Three protons and five neutrons in the 0d5/2 shell with an attraction in J = 4 pairs alone: bounds on the lowest T = 1 level

Three protons and five neutrons occupy one j = 5/2 orbit, a finite basis of 12 states. In MeV,
H = −n₄,
where n_J counts the pairs of angular momentum J = 0, …, 5 (isospin 1 for even J, 0 for odd). The lowest level thus has as many J = 4 pairs as its quantum numbers permit. Bound E, the lowest of the 13 levels with isospin T = 1 and any total spin I.

Bounds are rounded outwards (lower ones down, upper ones up). Gaps and percentages come from the printed numbers.

⟨H⟩ depends only on the mean n_J ≥ 0, so minimizing it under any conditions that every state obeys bounds E from below. There are 8·7/2 = 28 pairs, so E ≥ 28·(−1) = −28. Written as a sum over pairs, T² fixes Y = n₀ + n₂ + n₄ at T(T + 1)/2 + 3·8·6/8 = 19. These sum rules give −19.00, at n₁ = 9 and n₄ = 19.

The square of the rank-k multipole operator (k = 1, …, 5) can't be negative. Recoupled into pairs, it is G_k = 8 + 2 Σ R_k(J) n_J ≥ 0, with R_k(J) = −6(−1)^J{5/2 5/2 J; 5/2 5/2 k} (a 6j symbol). The isovector one (k ≥ 1) is G′_k = 24 + 2 (Σ_(J even) − 3 Σ_(J odd)) R_k(J) n_J ≥ 0. The four holes form pairs too. In a channel of w = 2J + 1 (singlet) or 3(2J + 1) (triplet) states, reordering the operators counts h_J = n_J + w(1 − 2·8/12) ≥ 0 of them, so n₀ ≥ 1, n₁ ≥ 1, n₂ ≥ 5, n₃ ≥ 7/3, n₄ ≥ 9 and n₅ ≥ 11/3. The SO(5) quasi-spin Casimir gives n₀ = [(8 − v)(10 − v)/4 + t(t + 1) − 2]/6 at seniority v and reduced isospin t. State counting allows (v, t) = (2, 1), (2, 0) and (4, 1), with n₀ = 2, 5/3 and 1, so n₀ ≤ 2.

Of these 17 inequalities the minimum violates nine. Each step imposes the violated one that raises the bound most. Only the closest runners-up are named, and bounds come from the unrounded minima.
1. Imposing n₂ ≥ 5 gives E ≥ −14.00, at n₁ = 9, n₂ = 5 and n₄ = 14. In its place, G₃ (which was −15) would give −17.61, n₀ ≥ 1 would give −18.00 and n₃ ≥ 7/3 would give no gain.
2. Imposing n₀ ≥ 1 gives E ≥ −13.00, at n₀ = 1, n₁ = 9, n₂ = 5 and n₄ = 13. In its place, n₃ ≥ 7/3 would give no gain, n₅ ≥ 11/3 would give no gain and G₁ (which was −11) would give no gain.
3. Imposing n₃ ≥ 7/3 gains nothing, but moves the minimum to n₀ = 1, n₁ = 20/3, n₂ = 5, n₃ = 7/3 and n₄ = 13.
4. Imposing n₅ ≥ 11/3 gains nothing, but moves the minimum to n₀ = 1, n₁ = 3, n₂ = 5, n₃ = 7/3, n₄ = 13 and n₅ = 11/3.
5. G₃ = 8 − (210 n₀ + 66 n₁ − 87 n₂ − 79 n₃ + 95 n₄ − 25 n₅)/105 is −0.876 there. Imposing G₃ ≥ 0 gains nothing, but moves the minimum to n₀ = 1, n₁ ≈ 2.37, n₂ = 5, n₃ ≈ 2.97, n₄ = 13 and n₅ = 11/3.
Now all 17 hold, and n₃ ≥ 7/3 is no longer tight. The linear program's multipliers give a certificate, in which no term after the first is negative in this sector. Using Σ n_J = 28,
H = −13 + h₂ + h₀ − (Y − 19) ≥ −13.
Leaving out one group at a time, the linear program falls to −14.12 without the hole pairs, and can spare seniority, the G′_k, the even-rank G_k or the odd-rank G_k.

Trial states in this sector bound E from above. The best T = 1 vector in 16 determinants (30 ms), with n_J ≈ 1.00, 1.00, 5.64, 2.61, 12.36, 5.39, gives E ≤ −12.35. The best vector's excess of 0.65 MeV over −13.00 comes from the certificate's terms (multiplier times value in the unrounded state), led by 1·0.643 for h₂ (99%). The other 1% is rounding.

For O of the form a†a†a† (T1) or a†a†a (T2), the three-body terms of O†O + OO† ≥ 0 cancel, which leaves 25 matrix conditions on the n_J, of size ≤ 6. Another minimum of the linear program violates five, above all T2 at rank 1/2 and isospin 1/2. That one implies −106 n₀ − 130 n₁ + 144 n₂ + 212 n₃ − 83 n₄ − 7 n₅ ≥ 0, where step 5 has −169, and this cut alone gains nothing. With all 25, a minimum (uncertified) has n_J ≈ 1.00, 1.00, 5.43, 2.70, 12.57, 5.30.
conditions | E ≥ | gap | time
sum rules | −19.00 | 700% | <1 ms
linear program | −13.00 | 68% | 2 ms
+ T1 | −13.00 | 68% | 20 ms
+ T2 | −12.58 | 24% | 50 ms
Gaps to the upper bound are shares of the 0.95 MeV of binding below −11.40, the mean energy of all T = 1 states. So −12.58 ≤ E ≤ −12.35 MeV, with the lower bound from the T2 row, whose own certificate isn't printed.

Adding ⟨H⟩ ≤ −12.35 and extremizing each n_J encloses its mean in the true lowest state.
J | linear program | + T1, T2
0 | 1.00 to 1.65 | 1.00 to 1.22
1 | 1.00 to 3.00 | 1.00 to 2.19
2 | 5.00 to 5.65 | 5.42 to 5.65
3 | 2.33 to 4.34 | 2.46 to 3.73
4 | 12.35 to 13.00 | 12.35 to 12.58
5 | 3.66 to 5.67 | 3.66 to 5.54